Hydrogen in a spherical cavity: local-energy bounds

In atomic units, H = −½∇² − 1/r acts in the 3D continuum region r < 2, with ψ = 0 at r = 2. Bound E, the lowest level with ℓ = 0, from both sides. Levels are counted within that sector.

Bounds, including intermediate ones, are rounded outwards (lower ones down, upper ones up). Gaps and shortfalls come from the printed numbers.

Removing the wall at r = 2 lowers every level, to the Coulomb level n = 1, so E ≥ −1²/(2·1²) = −0.5000. A share 0.64 of the kinetic energy holds −1/r above its level n = 1, −0.5/0.64. The other 0.36 sees the empty cavity, whose lowest level exceeds 1.233, so E ≥ 0.36·1.233 − 0.5/0.64 ≥ −0.3374. The tangent 1/r ≤ (1/8)/r² + 2 turns the empty cavity's Bessel order 1/2 into 0. That function's first positive zero exceeds 2.404, so E ≥ 2.404²/8 − 2 ≥ −1.278.

Put r = 2x and write the radial function as f(x). On 0 < x < 1,
  Hf = [−x f″ − 2f′ − 4f]/(8x).
The boundary condition is f(1) = 0. If f > 0 inside, E lies between the extremes of the local energy e = Hf/f (Barta). For e to stay finite, f needs f′(0) = −2f(0) (the cusp) and f″(1) = −2f′(1).

For f = a₀ + a₁x + a₂x² + a₃x³ that means 2a₀ + a₁ = 0, a₀ + a₁ + a₂ + a₃ = 0 and a₁ + 3a₂ + 6a₃ = 0, so f = 3 − 6x + 4x² − x³ = (1 − x)(3 − 3x + x²). Then e = −x/(6 − 6x + 2x²), which is least at x = 1 and greatest at x = 0, so −0.5 ≤ E ≤ 0.

Degree 5 allows:
  f = (1 − x)(87 − 87x + 43x² − 13x³ + 2x⁴) = 87 − 174x + 130x² − 56x³ + 15x⁴ − 2x⁵,
  f′ = −174 + 260x − 168x² + 60x³ − 10x⁴,
  f″ = 260 − 336x + 180x² − 40x³,
  8x·Hf = −84x + 152x² − 76x³ + 8x⁵,
  e = (−21 + 17x − 2x² − 2x³)/(174 − 174x + 86x² − 26x³ + 4x⁴).
Expand both polynomials in x^j(1 − x)^(4 − j):
j | numerator | denominator | ratio
0 | −21 | 174 | −0.12069
1 | −67 | 522 | −0.12835
2 | −77 | 608 | −0.12664
3 | −39 | 320 | −0.12188
4 | −8 | 64 | −0.12500
The denominators are positive, so f has no other zero and e is a weighted mean of the ratios. Rows 1 and 0, rounded outwards, prove −0.12836 ≤ E ≤ −0.12068. Subdivision sharpens that to −0.12567 ≤ E ≤ −0.12068, with e least near x = 0.44.

Degree 8 does better:
  f = (1 − x)(8742 − 8742x + 4371x² − 1457x³ + 364x⁴ − 72x⁵ + 11x⁶ − x⁷) = 8742 − 17484x + 13113x² − 5828x³ + 1821x⁴ − 436x⁵ + 83x⁶ − 12x⁷ + x⁸,
  f′ = −17484 + 26226x − 17484x² + 7284x³ − 2180x⁴ + 498x⁵ − 84x⁶ + 8x⁷,
  f″ = 26226 − 34968x + 21852x² − 8720x³ + 2490x⁴ − 504x⁵ + 56x⁶,
  8x·Hf = −8742x + 17484x² − 13108x³ + 5796x⁴ − 1742x⁵ + 340x⁶ − 24x⁷ − 4x⁸,
  e = (−4371 + 4371x − 2183x² + 715x³ − 156x⁴ + 14x⁵ + 2x⁶)/(34968 − 34968x + 17484x² − 5828x³ + 1456x⁴ − 288x⁵ + 44x⁶ − 4x⁷).
Expand both polynomials in x^j(1 − x)^(7 − j):
j | numerator | denominator | ratio
0 | −4371 | 34968 | −0.12500000
1 | −26226 | 209808 | −0.12500000
2 | −67748 | 542004 | −0.12499539
3 | −97620 | 780952 | −0.12500128
4 | −84691 | 677504 | −0.12500443
5 | −44220 | 353760 | −0.12500000
6 | −12864 | 102912 | −0.12500000
7 | −1608 | 12864 | −0.12500000
Rows 4 and 2, rounded outwards, prove −0.12500443 ≤ E ≤ −0.12499538. Subdivision sharpens that to −0.12500118 ≤ E ≤ −0.12499899, with e least near x = 0.65.

The next level in the sector is Δ ≈ 3.45 higher. Polynomials fitted to flatten e about a numerical solution's energy, checked exactly, give:
degree | lower | upper | gap/Δ | seconds
5 | −0.1265 | −0.1232 | 9.6e-4 | 0.007
7 | −0.1250037 | −0.1249964 | 2.1e-6 | 0.01
9 | −0.1250000047 | −0.1249999953 | 2.7e-9 | 0.02

At E ≈ −0.1250 the eigenfunction's series begins 1 − 2x + 1.5x² − 0.667x³ + 0.208x⁴ − 0.05x⁵, and f/8742 begins 1 − 2x + 1.5x² − 0.667x³ + 0.208x⁴ − 0.0499x⁵. The printed f of degree 8 has ⟨r⟩ ≈ 0.8593, against 0.8593 for the eigenfunction (both uncertified). Its bounds are 6.3e-7 Δ apart, while its mean energy agrees with E to 1e-8 Δ. The comparison bounds fall short of the best upper bound by 0.11 Δ (free atom), 0.062 Δ (shared kinetic energy) and 0.33 Δ (inverse-square tangent).

Local-energy bounds on the same level as the outer wall moves:
outer wall's r | lower | upper
1.4 | 0.6471 | 0.6472
1.8 | 0.0325 | 0.0326
2 | −0.1251 | −0.1249
2.6 | −0.3590 | −0.3589
The level crosses zero between r = 1.8 and 2.